BC¹⁰⁺ at a bond length of 0.3, 3pσ state: a lower bound for an excited state, by cutting at its nodes

An electron moves around two fixed nuclei on the z axis: A, of charge 6, at z = −0.15, and B, of charge 5, at z = 0.15. Its distances are a from A and b from B. In atomic units, without the constant Coulomb energy between A and B,
  H = −∇²/2 + V, with V = −6/a − 5/b.
Use the prolate spheroidal coordinates λ = 10(a + b)/3 and μ = 10(a − b)/3, and let p = λ² − μ², so that λ ≥ 1, −1 ≤ μ ≤ 1 and V = 20μ/(3p) − 220λ/(3p). The eigenfunctions with angular momentum 0 about the axis can be taken to be a function of λ times a function of μ. E is the energy of the one with one node in λ and one node in μ, named here by its united-atom limit. Numerically, E ≈ −7.62235 (computed). The task is to prove E ≥ −7.64 without a basis set.

On functions of λ and μ, 0.045p(H + 7.64) acts as the sum of
  L = −(λ² − 1)∂²/∂λ² − 2λ∂/∂λ + 0.3438λ² − 3.3λ and
  M = −(1 − μ²)∂²/∂μ² + 2μ∂/∂μ + 0.3μ − 0.3438μ².
Let F be L's eigenvalue with one node, and G be M's with one node. If −7.64 is replaced by a higher energy, F + G falls, because p > 0, and it vanishes at E. So the claim is that F + G ≥ 0. Numerically F ≈ −1.7928 and G ≈ 1.8032, so the two lower bounds can afford to lose 0.0104 between them.

To bound an eigenvalue with n nodes, cut the range at any n points. Vanishing there is n conditions, so by the min–max principle the eigenvalue is at least the lowest of the pieces' own lowest eigenvalues, for functions that vanish at the cuts. Nothing is lost if the cuts are at the true nodes. By Barta's inequality, a piece's lowest eigenvalue is at least the infimum of w = Lφ/φ, or Mφ/φ, for any smooth φ that is positive inside it. Take φ to be exp(−S) times a factor that vanishes at the cuts, with separate coefficients in S on each piece. Each round works on one variable, and first tries moving its cuts, if any are free to move. If there are none, or that wins back too little of the loss, it adds a term instead. The terms to try are drawn at random from a short list, with some constants sized from the computed mean of λ on its outermost piece. They are judged by the total over the pieces, since moving the cuts can share out a gain. Optimized values are only computed. The losses come from the printed numbers, as does the final percentage, which is rounded up.

A hydrogen-like 3p orbital with this energy has its radial node at r ≈ 0.512. At that distance from the axis in the midplane, λ = √(1 + 400r²/9), so first cut at λ = 3.6.
On 1 ≤ λ ≤ 3.6, with φ = (3.6 − λ) exp(−αλ),
  w = −α²(λ² − 1) + (2α − 3.3)λ + 0.3438λ² − 2α(λ² − 1)/(3.6 − λ) + 2λ/(3.6 − λ).
The best choice is α ≈ 0.117, for which inf w ≈ −2.74.
On λ ≥ 3.6, with φ = (λ − 3.6) exp(−αλ),
  w = −α²(λ² − 1) + (2α − 3.3)λ + 0.3438λ² + 2α(λ² − 1)/(λ − 3.6) − 2λ/(λ − 3.6).
The best choice is α ≈ 0.459, for which inf w ≈ −1.10.

First cut μ at the node of the united atom's spherical harmonic, μ = 0.
On −1 ≤ μ ≤ 0, with φ = −μ exp(−αμ),
  w = 2α(1 − μ²)/μ + 2 − α²(1 − μ²) + (0.3 − 2α)μ − 0.3438μ².
The best choice is α ≈ 0.000, for which inf w ≈ 1.36.
On 0 ≤ μ ≤ 1, with φ = μ exp(−αμ),
  w = 2α(1 − μ²)/μ + 2 − α²(1 − μ²) + (0.3 − 2α)μ − 0.3438μ².
The best choice is α ≈ 0.000, for which inf w ≈ 1.96.

Round 1. The bounds lose 0.95 on F and 0.44 on G, so work on F. The lowest piece is 1 ≤ λ ≤ 3.6. A piece's level rises as it shrinks, so adjust the cut numerically, towards equal bounds. Rounded, the new cut is at λ = 3.16, and inf w on the pieces is −2.20 and −2.21.

Round 2. The bounds lose 0.42 on F and 0.44 on G, so work on G. The lowest piece is −1 ≤ μ ≤ 0. A piece's level rises as it shrinks, so adjust the cut numerically, towards equal bounds. Rounded, the new cut is at μ = −0.075, and inf w on the pieces is 1.669 and 1.666.

Round 3. The bounds lose 0.42 on F and 0.14 on G, so work on F. An attempt to move the cut gains little. The piece whose bound is furthest below its own computed level is λ ≥ 3.16, where the best S is about 0.466λ, for which w is 12.48, −1.05, −2.20, 2.24 and 33.07 at λ = 3.3, 4.4, 6.6, 11.9 and 22.5. Try another term in S:
  term | inf w on each piece
  1/λ | −2.000, −1.764
  λ³ | −2.068, −2.207
  1/(1 + λ) | −1.933, −1.652
On the unbounded piece, λ² or λ³ would send w to −∞, so neither is ever used there, and the last entry in such a row is just the old bound.
Keep 1/(1 + λ), which has the highest total, so that S = αλ + β/(1 + λ).

Round 4. The bounds lose 0.14 on F and 0.14 on G, so work on F. The lowest piece is 1 ≤ λ ≤ 3.16. A piece's level rises as it shrinks, so adjust the cut numerically, towards equal bounds. Rounded, the new cut is at λ = 3.094, and inf w on the pieces is −1.860 and −1.858.

Round 5. The bounds lose 0.067 on F and 0.14 on G, so work on G. An attempt to move the cut gains little. The piece whose bound is furthest below its own computed level is −0.075 ≤ μ ≤ 1, where the best S is about 0.076μ, for which w is 2.02, 2.00, 1.92, 1.84 and 1.73 at μ = 0, 0.2, 0.5, 0.7 and 0.9. Try another term in S:
  term | inf w on each piece
  μ³ | 1.7750, 1.7835
  1/(2 + μ) | 1.7710, 1.8014
  ln(2 − μ) | 1.7900, 1.7934
  μ⁴ | 1.7609, 1.7664
  1/(2 − μ) | 1.7877, 1.7832
Keep ln(2 − μ), which has the highest total, so that S = αμ + β ln(2 − μ).

Round 6. The bounds lose 0.067 on F and 0.013 on G, so work on F. An attempt to move the cut gains little. The piece whose bound is furthest below its own computed level is λ ≥ 3.094, where the best S is about 0.51425λ + 2.57/(1 + λ), for which w is −1.430, −1.606, −1.854, −0.134 and 15.706 at λ = 3.3, 4.4, 6.5, 11.9 and 22.4. Try another term in S:
  term | inf w on each piece
  λ³ | −1.845, −1.858
  ln(10 + λ) | −1.840, −1.749
  λ² | −1.842, −1.858
  1/(10 + λ) | −1.840, −1.685
  1/λ | −1.843, −1.713
Keep 1/(10 + λ), which has the highest total, so that S = αλ + β/(1 + λ) + γ/(10 + λ).

Round 7. The bounds lose 0.047 on F and 0.013 on G, so work on F. The lowest piece is 1 ≤ λ ≤ 3.094. A piece's level rises as it shrinks, so adjust the cut numerically, towards equal bounds. Rounded, the new cut is at λ = 3.056, and inf w on the pieces is −1.7964 and −1.7959.

Round 8. The bounds lose 0.0036 on F and 0.013 on G, so work on G. An attempt to move the cut gains little. The piece whose bound is furthest below its own computed level is −0.075 ≤ μ ≤ 1, where the best S is about 0.1526μ + 0.16 ln(2 − μ), for which w is 1.891, 1.869, 1.822, 1.797 and 1.802 at μ = 0, 0.2, 0.5, 0.7 and 0.9. Try another term in S:
  term | inf w on each piece
  ln(2 + μ) | 1.7928, 1.8098
  1/(2 + μ) | 1.7926, 1.8093
  ln(1 + μ²) | 1.7932, 1.8086
  μ⁶ | 1.7923, 1.8055
  μ³ | 1.7932, 1.8025
Keep ln(2 + μ), which has the highest total, so that S = αμ + β ln(2 − μ) + γ ln(2 + μ).

Round 9. The bounds lose 0.0036 on F and 0.010 on G, so work on G. The lowest piece is −1 ≤ μ ≤ −0.075. A piece's level rises as it shrinks, so adjust the cut numerically, towards equal bounds. Rounded, the new cut is at μ = −0.0779, and inf w on the pieces is 1.8023 and 1.8023.

The bounds are now about −1.7964 and 1.8023, whose sum is safely positive. So it is enough to prove F ≥ −1.8 and G ≥ 1.8. On each piece, try subsets of the terms, and keep the fewest that leave room for rounding. Round their coefficients one at a time, optimizing the rest again. With these rounded coefficients, each piece's inequality is one for a polynomial on an interval, and is proved by Bernstein subdivision:
  1 ≤ λ ≤ 3.056: φ = (3.056 − λ) exp(−S) with S = 0.632λ + 1/(1 + λ) + 35/(10 + λ) gives w ≥ −1.8
  λ ≥ 3.056: φ = (λ − 3.056) exp(−S) with S = 0.572λ + 1.42/(1 + λ) + 20.3/(10 + λ) gives w ≥ −1.8
  −1 ≤ μ ≤ −0.0779: φ = (−0.0779 − μ) exp(−S) with S = 0.226μ + 0.35 ln(2 − μ) + 0.03 ln(2 + μ) gives w ≥ 1.8
  −0.0779 ≤ μ ≤ 1: φ = (0.0779 + μ) exp(−S) with S = −0.048μ + 0.05 ln(2 − μ) + 0.3 ln(2 + μ) gives w ≥ 1.8
Hence F + G ≥ 0, and E ≥ −7.64, which is within 0.24% of the computed E.